Bose–Hubbard model on the square brush at filling 2/3

Each site of the infinite square brush (a square lattice of A sites, each with one B site hanging from it) holds any number of bosons, n = b†b. An A site (1/2 of all) has 4 square bonds and 1 pendant bond, and a B site has 1 pendant bond.
H = −Σ_square K_ij − Σ_pendant K_ij + Σ u_i, with K_ij = b_i†b_j + h.c. and u = 15n(n − 1).
Bound e, the lowest energy per site at mean density ⟨n⟩ = 2/3.

Bounds and percentage ranges are rounded outwards (lower ends down, upper ends up). Gaps and other percentages come from the printed numbers.

Anderson's bound writes H as a sum of overlapping cluster Hamiltonians h, each at least its lowest level. A chemical potential handles the density: replacing u by v = u − 1.3n shifts e by −13/15. Each h conserves N = Σ n, so small N can be diagonalized (levels at or near the minimum are rounded down, to certified floors). For the tail of large N, h is bounded by a sum of one-site floors, since ±K_ij ≤ n_i + n_j.
A square bond has h = −K₁₂ + 0.2(v₁ + v₂). On |1, 1⟩, |2, 0⟩ (symmetrized) it is [−0.52, −2; −2, 5.48]. For N = 0…2 the lowest levels are 0, −1.2601, −1.126. For whole n the floor is 3n² − 4.26n ≥ 5n − 6.52 on each end, so h ≥ 5N − 13.04, which is at least 1.96 from N = 3 on.
A pendant bond, from A to B, has h = −K₁₂ + 0.2v₁ + v₂. On |0, 2⟩, |1, 1⟩, |2, 0⟩ it is [27.4, −√2, 0; −√2, −1.56, −√2; 0, −√2, 5.48]. For N = 0…2 the lowest levels are 0, −1.9072, −1.899. For whole n the floor is 3n² − 4.26n ≥ 5n − 6.52 on A and 15n² − 17.3n ≥ 5n − 7.3 on B, so h ≥ 5N − 13.82, which is at least 1.18 from N = 3 on.
So e ≥ 13/15 − 1.2601 + 1/2 × (−1.9072) ≥ −1.348.

For the star of bonds around an A site, let h be 0.63u − 0.51n at the centre, plus the mean of 0.37u + 0.2n − 2K over its 4 square neighbours, plus u − 0.31n − K for its pendant neighbour. For N = 0…7 the lowest levels are 0, −1.756, −2.258, −2.466, −2.4653, −2.236, −1.523, 0.825. For whole n the floor is 9.45n² − 12.96n ≥ 2.4n − 5.91 on the centre, 1.3875n² − 1.8375n ≥ 2.4n − 2.925 on each of 4 tips and 15n² − 16.31n ≥ 2.4n − 3.71 on one tip, so h ≥ 2.4N − 21.32, which is at least −2.12 from N = 8 on. The stars add up to H with u replaced by u − 0.31n, so e ≥ 31/150 + 1/2 × (−2.466) ≥ −1.027.

Trial states bound e from above. The best Gutzwiller product of one-site states that was found has probabilities P(0), P(1), … ≈ 0.403, 0.588, 0.009, <0.001, … with |⟨b⟩| = 0.59 on A, and 0.274, 0.726, <0.001, … with |⟨b⟩| = 0.47 on B. From its unrounded amplitudes, on-site energy 0.1488 and hopping −0.9815 give e ≤ −0.832. Products of clusters of 2 sites, holding all the pendant bonds, give −0.867. Those of 4 sites, holding 1/4 of the square bonds and all the pendant bonds, give −0.877.

In the table, a cluster's bonds first have equal weights within a class, each with its share of its ends. Then each u, n and bond gets its own weight. The chemical potential is optimized for every entry. Sectors up to the listed N (lower for a row's smaller clusters) are certified one by one, on symmetric states, which hold the lowest level by Perron–Frobenius. A double star is a bond and every bond that touches it. Gaps from the reweighted bounds to −0.877 are relative to T = 1.03, the size of the hopping energy in the cluster product.
clusters | sites | N ≤ | states in the largest sector | e ≥ (equal) | e ≥ (reweighted) | gap | seconds
bonds | 2, 2 | 24 | 25 | −1.346 | −1.327 | 44% | 0.1
4-rings + pendant bonds | 4, 2 | 7 | 20 | −1.207 | −1.148 | 26% | 0.07
stars | 6 | 9 | 233 | −1.034 | −1.027 | 15% | 0.2
two 4-rings on one bond + pendant bonds | 6, 2 | 9 | 518 | −1.162 | −1.115 | 23% | 0.3
double stars | 10, 6 | 14 | 37649 | −1.011 | −0.982 | 10% | 12

Once averaged over the lattice's symmetries, a state has the same ⟨n⟩, ⟨u⟩ and ⟨K⟩ throughout each class, and reweighting exploits that. The optimum of the equally weighted double stars has these uncertified averages (leaving out a cluster whose bonds' best weights are nearly 0, where any missing share lies):
part | averages | its best share of the class's u or K
α: 2 A sites of degree 5 | ⟨n⟩ = 0.60, ⟨u⟩ = 0.30 | 0.74
β: 6 A sites of degree 1 | ⟨n⟩ = 0.63, ⟨u⟩ = 0.29 | 0.25
γ: 2 B sites of degree 1 | ⟨n⟩ = 0.71, ⟨u⟩ = 0.02 | 0.99
1 square bond α–α | ⟨K⟩ = 0.61 | 0.32
6 square bonds α–β | ⟨K⟩ = 0.81 | 0.67
2 pendant bonds α–γ | ⟨K⟩ = 0.76 | 0.99
After reweighting, ⟨u⟩ = 0.30 on A sites, ⟨u⟩ = 0.02 on B sites, ⟨K⟩ = 0.78 on square bonds and ⟨K⟩ = 0.73 on pendant bonds. Leaving the weights of n, of u or of the bonds unoptimized gives −0.993, −0.998 or −1.007. With all weights free, also making equivalent sites agree on every P(n) up to n = 4 gives −0.981. Thus −0.981 ≤ e ≤ −0.877, and the Gutzwiller bound is too high by 4.3% to 15% of T.

With the hopping scaled by s, using reweighted stars:
s | e ≥ | Gutzwiller e ≤ | its largest |⟨b⟩|
1/4 | −0.223 | −0.182 | 0.52
1/2 | −0.468 | −0.381 | 0.54
3/4 | −0.736 | −0.597 | 0.57
5/4 | −1.340 | −1.088 | 0.62
3/2 | −1.674 | −1.366 | 0.64
2 | −2.390 | −1.989 | 0.70
As e is concave in s, the true hopping energy at s = 1 is at least (−2.39 + 0.877)/1 = −1.513 and at most (−0.877 + 0.223)/0.75 = −0.872.